Partition function of an Ising antiferromagnet on a 2×6 patch of the triangular lattice

Spins σ = ±1 on sites a to l have H = −ΣJσσ′ over 21 bonds.
J = −1: ab, ag, ah, bh, bi, ci, cj, de, dk, ef, ek, fl, gh, hi, ij, jk, kl
J = −2: bc, cd, dj, el
Bound ln Z at kT = 3.

Bounds are rounded outwards (lower ones down, upper ones up), and the gaps between them come from the printed numbers.

As a trial state, keep only the tree ab, bc, cd, de, dj, el, fl, gh, hi, ij, kl. Correlations multiply along it, with t₁ = tanh(1/3) = 0.3215 and t₂ = tanh(2/3) = 0.5828, so the other bonds' J⟨σσ⟩ are: ag via bcdjih, t₁⁴t₂³; ah via bcdji, −t₁³t₂³; bh via cdji, t₁²t₂³; bi via cdj, −t₁t₂³; ci via dj, t₁t₂²; cj via d, −t₂²; dk via el, t₁²t₂; ef via l, −t₁t₂; ek via l, −t₁t₂; jk via del, −t₁²t₂². Gibbs–Bogoliubov adds (−2t₁t₂ − t₂² + t₁²t₂ + t₁t₂² − t₁²t₂² − t₁t₂³ + t₁²t₂³ − t₁³t₂³ + t₁⁴t₂³)/T to 12 ln 2 + 7 ln cosh(1/3) + 4 ln cosh(2/3), so ln Z ≥ 9.320. Retuning the tree's correlations gives 9.371, with fl moving most, to −0.16.

If a random tree contains each bond with probability ρ, then H is the mean of tree models with couplings J/ρ, and convexity bounds ln Z from above. With the two trees
ab, ag, bi, cd, ci, de, dj, ek, el, fl, hi
ah, bc, bh, cj, dk, ef, el, gh, ij, jk, kl
equally likely, ln Z ≤ 12 ln 2 + (19/2) ln cosh(2/3) + (3/2) ln cosh(4/3) ≤ 11.350. Weighting all spanning trees by Π|J| makes ρ = |J| times the effective resistance: it runs from about 0.36 on cj to about 0.71 on bc. The unrounded values give 11.318.

Any n sites can hold Σρ ≤ n − 1, and within that limit the best ρ evens out |J|/ρ. Taking the densest part each time, and then contracting it, gives the bonds among b, c, d, i, j, with Σ|J| = 10 for four tree bonds; then de, dk, ek, el, jk, kl, with Σ|J| = 7 for three tree bonds; then the rest, with Σ|J| = 8 for four tree bonds. So ln Z ≤ 12 ln 2 + 4 ln cosh(5/6) + 3 ln cosh(7/9) + 4 ln cosh(2/3) ≤ 11.229, whatever the signs.

Splitting Z by the relative signs of some spins merges them into one, which feels the sum of their fields. Each line bounds one branch's ln Z with its own best ρ, after any constant ΣJσσ′/T among the merged spins.
d = j: field −3c − e − i − 2k; −2/3 + 11 ln 2 + ln cosh(1) + 2 ln cosh(5/6) + 3 ln cosh(7/9) + 4 ln cosh(2/3) ≤ 9.6765
d = −j: field −c − e + i; 2/3 + 11 ln 2 + 9 ln cosh(2/3) + ln cosh(1/3) ≤ 10.2132
d = j = c: field −2b − e − 2i − 2k; −5/3 + 10 ln 2 + 2 ln cosh(5/6) + 3 ln cosh(7/9) + 4 ln cosh(2/3) ≤ 7.5496
d = j = −c: field 2b − e − 2k; 1/3 + 10 ln 2 + 3 ln cosh(7/9) + 2 ln cosh(2/3) + 4 ln cosh(7/12) ≤ 9.1534
d = −j = c: field −2b − e; 1/3 + 10 ln 2 + 4 ln cosh(2/3) + 4 ln cosh(7/12) + ln cosh(1/3) ≤ 8.7945
d = −j = −c: field 2b − e + 2i; 1 + 10 ln 2 + 2 ln cosh(5/6) + 6 ln cosh(2/3) + ln cosh(1/3) ≤ 9.8574
d = j = c = b: field −a − e − h − 3i − 2k; −7/3 + 9 ln 2 + ln cosh(1) + 3 ln cosh(7/9) + 4 ln cosh(2/3) ≤ 5.998
d = j = c = −b: field a − e + h − i − 2k; −1 + 9 ln 2 + 3 ln cosh(7/9) + ln cosh(2/3) + 4 ln cosh(7/12) ≤ 6.920
d = j = −c = b: field −a − e − h − i − 2k; 1 + 9 ln 2 + 3 ln cosh(7/9) + ln cosh(2/3) + 4 ln cosh(7/12) ≤ 8.920
d = j = −c = −b: field a − e + h + i − 2k; −1/3 + 9 ln 2 + 3 ln cosh(7/9) + ln cosh(2/3) + 4 ln cosh(7/12) ≤ 7.587
d = −j = c = b: field −a − e − h − i; −1/3 + 9 ln 2 + 3 ln cosh(2/3) + 4 ln cosh(7/12) + ln cosh(1/3) ≤ 7.228
d = −j = c = −b: field a − e + h + i; 1 + 9 ln 2 + 3 ln cosh(2/3) + 4 ln cosh(7/12) + ln cosh(1/3) ≤ 8.561
d = −j = −c = b: field −a − e − h + i; 5/3 + 9 ln 2 + 3 ln cosh(2/3) + 4 ln cosh(7/12) + ln cosh(1/3) ≤ 9.228
d = −j = −c = −b: field a − e + h + 3i; 1/3 + 9 ln 2 + ln cosh(1) + 6 ln cosh(2/3) + ln cosh(1/3) ≤ 8.305
The table sums Z over these branches and those of further splits, giving each its own retuned tree for the lower bound. The spins are picked greedily for the upper bound, in an untimed search. Gaps are relative to ln Z − 12 ln 2, which by enumeration is 1.336.
spins merged | ln Z ≥ | ln Z ≤ | gap | time
dj | 9.440 | 10.674 | 92% | 0.1 s
djc | 9.459 | 10.520 | 79% | 0.2 s
djcb | 9.478 | 10.364 | 66% | 0.3 s
djcbh | 9.559 | 10.093 | 40% | 0.5 s
djcbhk | 9.585 | 10.002 | 31% | 0.8 s
djcbhkl | 9.615 | 9.855 | 18% | 1 s
djcbhkle | 9.639 | 9.721 | 6.1% | 1 s

Of ten rings of 3 bonds, all are frustrated; of nine rings of 4 bonds, none is frustrated. Enumeration gives the levels −13 (×10), −11 (×46), −9 (×198), −7 (×360), … and ln Z = 9.654. Bethe's choice ρ = 1 gives 10.075, which the bounds already show to be too high. At other temperatures, without branching, ln Z is bounded as follows.
T | tree ≥ | exact | reweighted ≤
12 | 8.39 | 8.42 | 8.52
6 | 8.60 | 8.71 | 9.10
3/2 | 11.92 | 12.49 | 17.90
3/4 | 19.63 | 19.99 | 34.06